Completing the square for an inverse-square-plus-quartic potential in two dimensions

(a) A particle in two dimensions has H = −∇² + V with V = r⁴/2 + 8/r² (ħ²/2m = 1). E₀ is its lowest energy with angular momentum ℓ = 1. Bound E₀ from below by factorizing H, and from above by a trial state.
(b) As in (a), with V = r⁴/2 + 16/r² and ℓ = 3.

Bounds are rounded outwards (lower ones down, upper ones up). Gaps, and the percentages by which bounds miss, come from the rounded numbers as printed.

(a) Writing ψ = re^(iθ)f(r) makes f a radial function in 4 dimensions, with ∇²f = f″ + 3f′/r and weight r³.

For real W(r), integrating ‖f′ + Wf‖² by parts gives H = A†A + U, with A = d/dr + W and U = V + div W − W², where div W = W′ + 3W/r (it is enough to treat f that vanish near r = 0). As A†A ≥ 0, E₀ ≥ inf U, and a number lies under U if the difference can be written with no negative term.

With W = ar², U = (1/2 − a²)r⁴ + 5ar + 8/r², and inf U is largest near a = 0.663. For W = 2r²/3,
  div W = 10r/3 and W² = 4r⁴/9
  U = r⁴/18 + 10r/3 + 8/r²
  r²(U − 35/4) = r⁶/18 + 10r³/3 − 35r²/4 + 8 = r(r − 3/2)²(r³/18 + r²/6 + 3r/8 + 49/12) + (85/32)(r − 147/85)² + 151/2720 ≥ 0
so E₀ ≥ 35/4 = 8.75.

Upper bound. The mean energy of any trial state is at least E₀. The state f = r² e^(−ar²/2) has ⟨rⁿ⁺²⟩/⟨rⁿ⟩ = (n + 8)/(2a), and kinetic energy 4a/3. So ⟨H⟩ = 4a/3 + 10/a² + 8a/3, which has a minimum near a = 1.71, and a = 5/3 gives E₀ ≤ 20/9 + 18/5 + 40/9 = 154/15 < 10.267.

A more flexible state does better. Take f = (1 + 3r²/4)φ with φ = r² e^(−9r²/8), so that f′/φ = −27r³/16 + 3r/4 + 2/r. Averaging over the normalized φ², ⟨rⁿ⁺²⟩/⟨rⁿ⟩ = 2(n + 8)/9, so ⟨1/r²⟩ = 3/4, ⟨r²⟩ = 16/9, ⟨r⁴⟩ = 320/81, ⟨r⁶⟩ = 2560/243 and ⟨r⁸⟩ = 71680/2187. Then
  norm = ⟨9r⁴/16 + 3r²/2 + 1⟩ = 20/9 + 8/3 + 1 = 53/9
  kinetic = ⟨729r⁶/256 − 81r⁴/32 − 99r²/16 + 3 + 4/r²⟩ = 30 − 10 − 11 + 3 + 3 = 15
  potential = ⟨9r⁸/32 + 3r⁶/4 + r⁴/2 + 9r²/2 + 12 + 8/r²⟩ = 2240/243 + 640/81 + 160/81 + 8 + 12 + 6 = 10958/243
and E₀ ≤ (15 + 10958/243)/(53/9) = 14603/1431 < 10.205.

So 8.750 ≤ E₀ ≤ 10.205, a gap of 35% of the height above the bottom of the well (4.19). Numerically (uncertified) E₀ ≈ 10.1936. On the same scale the lower bound misses it by 34%, and the upper bounds 10.267 and 10.205 by 1.8% and 0.27%. In the numerical state, ⟨A†A⟩ makes up 34% of E₀ − 35/4 and ⟨U − 35/4⟩ the other 66%.

(b) Writing ψ = r³e^(3iθ)f(r) makes f a radial function in 8 dimensions, with ∇²f = f″ + 7f′/r and weight r⁷.

For real W(r), integrating ‖f′ + Wf‖² by parts gives H = A†A + U, with A = d/dr + W and U = V + div W − W², where div W = W′ + 7W/r (it is enough to treat f that vanish near r = 0).

With W = ar², U = (1/2 − a²)r⁴ + 9ar + 16/r², and inf U is largest near a = 0.707. For W = 7r²/10,
  div W = 63r/10 and W² = 49r⁴/100
  U = r⁴/100 + 63r/10 + 16/r²
  r²(U − 163/10) = r⁶/100 + 63r³/10 − 163r²/10 + 16 = (r − 5/3)²(r⁴/100 + r³/30 + r²/12 + 1751r/270 + 26713/11340) + (172/63)(r − 67/36)² ≥ 0
so E₀ ≥ 163/10 = 16.3.

With W = br + a, U = r⁴/2 − b²r² − 2abr + 8b − a² + 7a/r + 16/r², and inf U is largest near a = −3.48 and b = 3.16. For W = 127r/40 − 7/2,
  div W = 127/5 − 49/(2r) and W² = 16129r²/1600 − 889r/40 + 49/4
  U = r⁴/2 − 16129r²/1600 + 889r/40 + 263/20 − 49/(2r) + 16/r²
  r²(U − 13611/800) = r⁶/2 − 16129r⁴/1600 + 889r³/40 − 3091r²/800 − 49r/2 + 16 = (r − 2)²[(r − 6/5)²(r²/2 + 16r/5 + 4207/1600) + (1/4)(r − 79/100)² + 107/40000] + (99/800)(r − 4/3)² ≥ 0
so E₀ ≥ 13611/800 > 17.013.

Upper bound. Take f = φ = r³ e^(−9r²/8), so that f′/φ = 3/r − 9r/4. Averaging over the normalized φ², ⟨rⁿ⁺²⟩/⟨rⁿ⟩ = 2(n + 14)/9, so ⟨1/r²⟩ = 3/8, ⟨r²⟩ = 28/9 and ⟨r⁴⟩ = 896/81. Then
  kinetic = ⟨81r²/16 − 27/2 + 9/r²⟩ = 63/4 − 27/2 + 27/8 = 45/8
  potential = ⟨r⁴/2 + 16/r²⟩ = 448/81 + 6 = 934/81
and E₀ ≤ 45/8 + 934/81 = 11117/648 < 17.156.

A more flexible state does better. Take f = (1 + 6r²/5)φ with φ = r² e^(−6r²/5), so that f′/φ = −72r³/25 + 12r/5 + 2/r. Averaging over the normalized φ², ⟨rⁿ⁺²⟩/⟨rⁿ⟩ = 5(n + 12)/24, so ⟨1/r²⟩ = 12/25, ⟨r²⟩ = 5/2, ⟨r⁴⟩ = 175/24, ⟨r⁶⟩ = 875/36 and ⟨r⁸⟩ = 4375/48. Then
  norm = ⟨36r⁴/25 + 12r²/5 + 1⟩ = 21/2 + 6 + 1 = 35/2
  kinetic = ⟨5184r⁶/625 − 1728r⁴/125 − 144r²/25 + 48/5 + 4/r²⟩ = 1008/5 − 504/5 − 72/5 + 48/5 + 48/25 = 2448/25
  potential = ⟨18r⁸/25 + 6r⁶/5 + r⁴/2 + 576r²/25 + 192/5 + 16/r²⟩ = 525/8 + 175/6 + 175/48 + 288/5 + 192/5 + 192/25 = 80847/400
and E₀ ≤ (2448/25 + 80847/400)/(35/2) = 3429/200 = 17.145.

So 17.013 ≤ E₀ ≤ 17.145, a gap of 1.7% of the height above the bottom of the well (7.61). Numerically (uncertified) E₀ ≈ 17.1360. On the same scale the lower bounds 16.300 and 17.013 miss it by 11% and 1.6%, and the upper bounds 17.156 and 17.145 by 0.26% and 0.12%. In the numerical state, and for the last W, ⟨A†A⟩ makes up 4% of E₀ − 13611/800 and ⟨U − 13611/800⟩ the other 96%.